Ground-state bootstrap of a loop of four Josephson junctions

Superconducting islands 1, 2 and 3 and the ground, 0, are joined by the junctions 1–0 (area 0.75), 1–3 (area 0.5), 2–0 and 2–3 (flux phase π). A junction of the default area, 1, has capacitance C and Josephson energy 0.5, in units of e²/2C. H = 4nᵀc⁻¹n + V, where c is the capacitance matrix in units of C, nⱼ = −i ∂/∂φⱼ counts Cooper pairs, with no cut-off, and
  V = −0.375 cos φ₁ − 0.5 cos φ₂ − 0.25 cos(φ₁ − φ₃) + 0.5 cos(φ₂ − φ₃).
Bound the ground energy E₀ on both sides.

Bounds, including derived ones, are rounded outwards (lower ones down, upper ones up). Gaps and growth factors come from the printed numbers, and keep two significant digits.

Here c = [1.25, 0, −0.5; 0, 2, −1; −0.5, −1, 1.5], so the charging energy is 4n₁² + 2n₁n₂ + 4n₁n₃ + 3.25n₂² + 5n₂n₃ + 5n₃². The ground state is invariant under (φ₁, φ₂, φ₃) → (−φ₁, −φ₂, −φ₃). For an angle θ, write i[H, θ] = 2κm with [θ, m] = i, and V′ = i[m, V]. The stationarity of m sin tθ is the recursion 2κt⟨m cos tθ m⟩ = ⟨V′ sin tθ⟩ − ½κt³⟨cos tθ⟩. For instance, at t = 1:
  θ = φ₁: κ = 4, m = n₁ + 0.25n₂ + 0.5n₃, V′ = 0.375 sin φ₁ + 0.125 sin φ₂ + 0.125 sin(φ₁ − φ₃) + 0.125 sin(φ₂ − φ₃)
    ⟨m cos θ m⟩ = (3 − 32⟨cos φ₁⟩ + ⟨cos φ₃⟩ − 3⟨cos 2φ₁⟩ − ⟨cos(φ₁ + φ₂)⟩ + ⟨cos(φ₁ − φ₂)⟩ − ⟨cos(2φ₁ − φ₃)⟩ − ⟨cos(φ₁ + φ₂ − φ₃)⟩ + ⟨cos(φ₁ − φ₂ + φ₃)⟩)/128
  θ = φ₁ − φ₃: κ = 5, m = 0.4n₁ − 0.3n₂ − 0.6n₃, V′ = 0.15 sin φ₁ − 0.15 sin φ₂ + 0.25 sin(φ₁ − φ₃) − 0.15 sin(φ₂ − φ₃)
    ⟨m cos θ m⟩ = (5 + 3⟨cos φ₃⟩ − 100⟨cos(φ₁ − φ₃)⟩ − 3⟨cos(φ₁ − φ₂)⟩ − 3⟨cos(2φ₁ − φ₃)⟩ + 3⟨cos(φ₁ + φ₂ − φ₃)⟩ − 3⟨cos(φ₁ − φ₂ − φ₃)⟩ − 5⟨cos(2φ₁ − 2φ₃)⟩ + 3⟨cos(φ₁ + φ₂ − 2φ₃)⟩)/400

For a real periodic F, H is the local energy ε = (H exp F)/exp F plus a positive form in the operators ∂ⱼ − ∂ⱼF. Take
  F = 0.08 cos φ₁ + 0.14 cos φ₂ + 0.04 cos(φ₁ − φ₃) − 0.14 cos(φ₂ − φ₃)
  ∂₁F = −0.08 sin φ₁ − 0.04 sin(φ₁ − φ₃)
  ∂₂F = −0.14 sin φ₂ + 0.14 sin(φ₂ − φ₃)
  ∂₃F = 0.04 sin(φ₁ − φ₃) − 0.14 sin(φ₂ − φ₃)
  ε = −0.0805 − 0.055 cos φ₁ − 0.045 cos φ₂ + 0.0083 cos φ₃ + 0.0128 cos 2φ₁ + 0.0112 cos(φ₁ + φ₂) − 0.05 cos(φ₁ − φ₃) − 0.0028 cos(φ₁ − φ₂) + 0.03185 cos 2φ₂ + 0.045 cos(φ₂ − φ₃) + 0.0064 cos(2φ₁ − φ₃) + 0.0028 cos(φ₁ + φ₂ − φ₃) − 0.0112 cos(φ₁ − φ₂ + φ₃) + 0.0084 cos(φ₁ − φ₂ − φ₃) − 0.0147 cos(2φ₂ − φ₃) + 0.004 cos(2φ₁ − 2φ₃) − 0.0084 cos(φ₁ + φ₂ − 2φ₃) + 0.03185 cos(2φ₂ − 2φ₃)
A sum of squares proves ε ≥ −0.21, so E₀ ≥ −0.21.

At level L, an operator O combines products of up to L of V's exponentials, and of up to L − 1 with one nⱼ. Every state has ⟨O†O⟩ ≥ 0, and the ground state is stationary and has ⟨O†[H, O]⟩ ≥ 0 too. The least and greatest ⟨H⟩ that they allow bound E₀, by exactly checked semidefinite duals. The gap is from the lower bound to the best trial energy, relative to the energy gained from V, −E₀ ≈ 0.0991.

L | operators | lower, from ⟨O†O⟩ alone | lower | upper | gap | seconds
1 | 12 | −0.1845 | −0.1116 | none | 0.13 | 0.1
2 | 62 | −0.09962 | −0.099161 | 2.2651 | 1.5×10⁻⁴ | 7

Trial states give E₀ ≤ −0.0558 (a product state) and E₀ ≤ −0.099146 (all |nⱼ| ≤ 9). The bootstrap's upper bound can't pass about 1.1, the ground energy with n shifted by (1/3, 0, 1/3), whose commutators are the same. With constraints left out at level 2:

restriction | lower | distance from the best trial energy grows by
⟨O†[H, O]⟩ ≥ 0 only at level 1, stationarity kept | −0.09959 | ×30
no product of two exponentials | −0.10000 | ×57
no new operator uses φ₁ − φ₃ | −0.09964 | ×33
no new operator uses φ₂ | −0.1015 | ×160
no new operator uses φ₂ − φ₃ | −0.1015 | ×160

The constraints bound other means too. The last two columns are uncertified.

mean of | certified at level 2, with ⟨H⟩ ≤ the trial energy | an optimum of ⟨O†O⟩ ≥ 0 at level 1 | product state
cos φ₁ | [0.09085, 0.09129] | 0.17 | 0.092
cos(φ₁ − φ₃) | [0.04648, 0.04696] | 0.073 | −0.00098
cos φ₂ | [0.14903, 0.14978] | 0.26 | 0.15
cos(φ₂ − φ₃) | [−0.14979, −0.14903] | −0.26 | −0.0016
n₁² | [0.005336, 0.005390] | 0.0092 | 0.0043
n₁n₂ | [−0.00001, 0.00001] | 0 within 10⁻⁴ | 0 within 10⁻⁴
n₃² | [0.01241, 0.01253] | 0.020 | 0 within 10⁻⁴

O = 0.1 sin φ₁ − sin φ₂ − 0.1 sin(φ₁ − φ₃) − sin(φ₂ − φ₃) has zero mean, ⟨O[H, O]⟩ ≤ 3.293 and ⟨O²⟩ ≥ 1.005, so E₁ − E₀ ≤ 3.277 (diagonalization gives 3.212). With a flux phase of 0 on junction 2–3 instead, level 2 and a trial state put E₀ in [−0.10100, −0.10096], lower by at least 0.00179. Second-order perturbation theory gives −0.10075, which is provably too low.